Diffusion coefficient of a lattice gas whose particles have two internal states

Each site of an infinite chain is empty (0) or holds one particle, in state X or Y. Strings of adjacent sites change at these rates, which add where two rules make the same change:
X0 ⇌ 0X: 1 both ways
X ⇌ Y: 1/2 forward, 1/6 back
XY ⇌ YY: 1 forward, 1/3 back
YX ⇌ YY: 1 forward, 1/3 back
In equilibrium the sites are independent, and 0, X, Y have probabilities 1/5, 1/5, 3/5. Particles are conserved, so there is no gap: if nothing else is conserved, hydrodynamics predicts that a wave of small wave number k relaxes at the rate Dk². Bound the Green–Kubo coefficient D.

Bounds are rounded outwards (lower ones down, upper ones up). Percentages come from the printed bounds, and the one after “at least” is rounded down.

The density is 4/5, and the particle number's variance per site is χ = 4/25. By the Varadhan–Spohn formula, Dχ is the infimum of ΣPc(d + δG)². The sum is over the forward moves, of probability P, rate c and particle displacement d, and δG is the change in any weighted count G of local patterns. G = 0 gives Dχ ≤ (1/25) = 1/25, so D ≤ 1/4.

Upper bounds. Let N count a pattern, with * for any site. Scaling one count optimally removes b²/A, where b = ΣPc·d·δG and A = ΣPc·δG². For G = N(XY) − N(YX), the flux Pc splits by (d, δG), apart from (0, 0), as (0, −1): 1/25, (0, 1): 1/25, (1, 0): 4/625, (1, 1): 12/625, (1, 2): 9/625. The distinct gains from a pattern of up to 3 sites that contains no 0, alone or less its mirror image:
G | b | A | D ≤
N(XY) | 3/125 | 31/125 | 0.2355
N(XXY) | 3/625 | 379/6250 | 0.2477
N(XYY) | 9/625 | 207/1250 | 0.2422
N(XY) − N(YX) | 6/125 | 98/625 | 0.1582
N(XXY) − N(YXX) | 6/625 | 513/15625 | 0.2325
N(XYY) − N(YYX) | 18/625 | 0.1688 | 0.2193
Together, N(XY) − N(YX) and N(XXY) − N(YXX) have A = [[2450,190], [190,513]]/15625 and b = (6/125, 6/625). The weights −A⁻¹b = (−75/257, −0.184) remove b·A⁻¹b, and give D ≤ 0.1514.

Lower bounds. Take other reversible rates a, of either sign, on the same moves, such that forward minus backward rates in a window equal h(window less its last site) − h(window less its first). Then ΣPa·δG = 0 for every G, and Cauchy–Schwarz gives Dχ ≥ (ΣPad)²/Σ(Pa²/c).
With each rule padded to 2 sites (an odd extra site goes on the right), take a = 1 for X0→0X (c = 1), 1 for XY→YY (c = 3/2), −1 for YX→YY (c = 1), and otherwise 0. Here c counts only the rules as padded. Then h = [X], where brackets test a pattern. So Dχ ≥ (1/25)²/(6/25), and D ≥ 1/24.
With each rule padded to 3 sites (an odd extra site goes on the right), take a = 5 for X00→0X0 (c = 1), 5 for X0X→0XX (c = 1), 5 for X0Y→0XY (c = 1), 3 for 0XX→0YX (c = 1/2), 3 for 0XY→0YY (c = 1/2), −3 for XX0→XY0 (c = 1/2), −4 for YX0→YY0 (c = 3/2), −1 for YXX→YYX (c = 3/2), −1 for YXY→YYY (c = 3/2), 1 for XY0→YY0 (c = 1), 1 for XYX→YYX (c = 1), 1 for XYY→YYY (c = 1), and otherwise 0. Here c counts only the rules as padded. Then h = 5[X*] − 3[XX] − 3[XY] + [YX] + [YY]. So Dχ ≥ (1/5)²/(54/25), and D ≥ 25/216.

Optimizing over all patterns, or all such rates, within a window:
sites | independent choices of a | D ≥ | D ≤ | seconds
2 | 1 | 0.04166 | 0.1582 | <0.01
3 | 3 | 0.1158 | 0.1493 | 0.01
4 | 10 | 0.1388 | 0.14839 | 0.07
5 | 28 | 0.1457 | 0.14829 | 0.7
6 | 87 | 0.14751 | – | 0.9

So 0.14751 ≤ D ≤ 0.14829, a width of 0.53% of the upper bound. The uncorrelated estimate G = 0 is too high by at least 68%. With the same rates at other densities (a on 5 sites, G on 4):
density | bound from G = 0 | D ≥ | D ≤
4/13 | 0.2500 | 0.2018 | 0.2042
4/7 | 0.2500 | 0.1695 | 0.1723
12/13 | 0.2500 | 0.1340 | 0.1367
36/37 | 0.2500 | 0.1295 | 0.1321